A lower bound from overlapping impurity models for a 12-site piece of the triangular lattice in the Hubbard model

The sites, with one orbital each, lie on a triangular grid:

   1   2   3
 4   5   6   7   8   9
          10  11  12

The 21 nearest-neighbour bonds are 1–2–3, 4–5–6–7–8–9, 10–11–12, 1–4, 1–5, 2–5, 2–6, 3–6, 3–7, 6–10, 7–10, 7–11, 8–11, 8–12 and 9–12. The Hamiltonian is H = −t Σ hᵢⱼ + U Σ nᵢ↑nᵢ↓, where hᵢⱼ = Σσ (c†ᵢσ cⱼσ + h.c.) hops along a bond. Here t = 1 and U = 2, so energies are in units of t.

We bound E₀, the lowest energy of this finite lattice model with 12 electrons, by writing H as small impurity models plus free electrons.

Bounds are rounded outwards (lower ones down, upper ones up). Gaps and their percentages come from the printed numbers.

The one-electron levels are −3.811, −2.922, −1.824, −0.786, 0.160, 0.294, 0.772, 0.800, 1.498, 1.677, 2.044 and 2.100, so 12 free electrons close a shell below a gap of 0.478. The best determinant found, which breaks spin symmetry with |n↑ − n↓| up to 0.40, gives −11.720 and a Lanczos vector of spin 0 over 853,776 determinants gives E₀ ≤ −12.401. The difference, 0.681, serves as the correlation energy.

Let P be the spin-summed density matrix of free electrons at a temperature τ. For τ = 1, the best of seven tried for single sites, the chemical potential is 0.24 and the occupations, each rounded from its full value, are 1.97, 1.92, 1.78, 1.47, 1.04, 0.97, 0.74, 0.73, 0.44, 0.38, 0.28 and 0.27. In P, site i is tied to just one other orbital, its bath fᵢ ∝ Σ Pᵢⱼcⱼ over j ≠ i. Since 2n↑n↓ = (n − 1)² + (n − 1), we take from H, for each site, the two-orbital piece (nᵢ − 1)² − vΣσ(c†ᵢσfᵢσ + h.c.) + a(nᵢ − 1) + b(Σσ f†ᵢσfᵢσ − 1), with fᵢ normalized. What remains has no interaction, and the lowest energies of all the parts add up to a lower bound, although the fᵢ overlap. A piece's lowest energy is taken over all electron numbers. Below, fᵢ is row i of 100P, rounded and without its smallest entries, for the first of the equivalent sites; v, a and b are tuned; and the slack is the piece's mean in the symmetry-averaged trial state less its bound.

sites | fᵢ ∝ | v | a | b | energy ≥ | slack
1, 12 | 37c₄ + 33c₅ + 32c₂ − 7c₆ − 5c₃ − 3c₇ − 2c₁₀ + 2c₁₁ | 0.52 | −0.34 | −0.45 | −0.6561 | 0.117
2, 11 | 33c₃ + 32c₁ + 30c₅ + 29c₆ − 7c₄ − 6c₇ − 6c₁₀ − 3c₁₁ − 2c₈ + 2c₁₂ | 0.61 | −0.47 | −0.55 | −0.8247 | 0.097
3, 10 | 33c₂ + 32c₇ + 31c₆ − 8c₁₀ − 7c₅ − 6c₁₁ − 5c₁ − 5c₄ − 2c₈ − 2c₁₂ | 0.47 | −0.47 | −0.37 | −0.5707 | 0.121
4, 9 | 37c₁ + 35c₅ − 7c₂ − 5c₃ − 5c₆ | 0.48 | −0.49 | −0.38 | −0.5896 | 0.116
5, 8 | 35c₄ + 33c₁ + 30c₂ + 30c₆ − 7c₃ − 5c₇ − 2c₁₀ − 2c₁₁ | 0.6 | −0.3 | −0.58 | −0.8173 | 0.129
6, 7 | 32c₁₀ + 31c₃ + 30c₅ + 29c₂ + 28c₇ − 7c₁ − 6c₁₁ − 5c₄ − 5c₈ − 3c₁₂ | 0.69 | −0.44 | −0.67 | −0.9793 | 0.081

The 12 pieces add up to at least −8.8754. H's one-body matrix less theirs has eigenvalues e = −0.2763, 0.3604, 0.6578, 0.6954, 0.7707, 0.7725, 0.7807, 0.8044, 1.3034, 1.4515, 1.8389 and 1.8605, and the remainder is Σ e(n − 1) over those orbitals. With 12 electrons Σ e(n − 1) is at least −5.059, so E₀ ≥ −5.059 − 8.8754 = −13.9344. The 12 pieces' slacks add up to 1.322, which is 86% of the 1.5334 between this and the upper bound. The pieces take so much hopping that the gap at the Fermi level shrinks from 0.478 to 0.0082 in the remainder.

With P unrounded, τ sets how far the baths reach. A piece can also be a bond with its baths (orthogonalized to it and each other), any one-body terms and tuned shares of U. Each bound is found and verified in about 0.1 s for sites and 1.2 s for bonds, and gaps are shares of the correlation energy.

τ | neighbours' share of Σ Pᵢⱼ², i ≠ j | E₀ ≥ from 12 sites | gap | E₀ ≥ from 21 bonds | gap
0.1 | 72% | −14.720 | 341% | −13.267 | 127%
0.2 | 80% | −14.350 | 286% | −13.272 | 128%
0.3 | 84% | −14.155 | 258% | −13.289 | 130%
0.5 | 90% | −13.988 | 233% | −13.271 | 128%
0.7 | 93% | −13.924 | 224% | −13.241 | 123%
1 | 97% | −13.875 | 216% | −13.236 | 123%
2 | 99.5% | −13.903 | 221% | −13.333 | 137%

Without baths, the bounds and gaps are −17.594 (763%) for sites, −16.783 (643%) for bonds, −15.123 (400%) for triples and −14.042 (241%) for connected sets of four. At best, −13.236 ≤ E₀ ≤ −12.401. At other U, the best of those temperatures give:

U | best determinant | E₀ ≤ | τ | E₀ ≥ from sites | gap | τ | E₀ ≥ from bonds | gap
0.5 | −16.2476 | −16.2920 | 0.1 | −16.4977 | 463% | 0.1 | −16.3721 | 180%
1 | −14.725 | −14.902 | 0.2 | −15.603 | 396% | 0.1 | −15.157 | 144%
4 | −7.173 | −8.531 | 2 | −11.229 | 199% | 1 | −10.122 | 117%
8 | −3.672 | −4.895 | 2 | −8.081 | 261% | 2 | −6.441 | 126%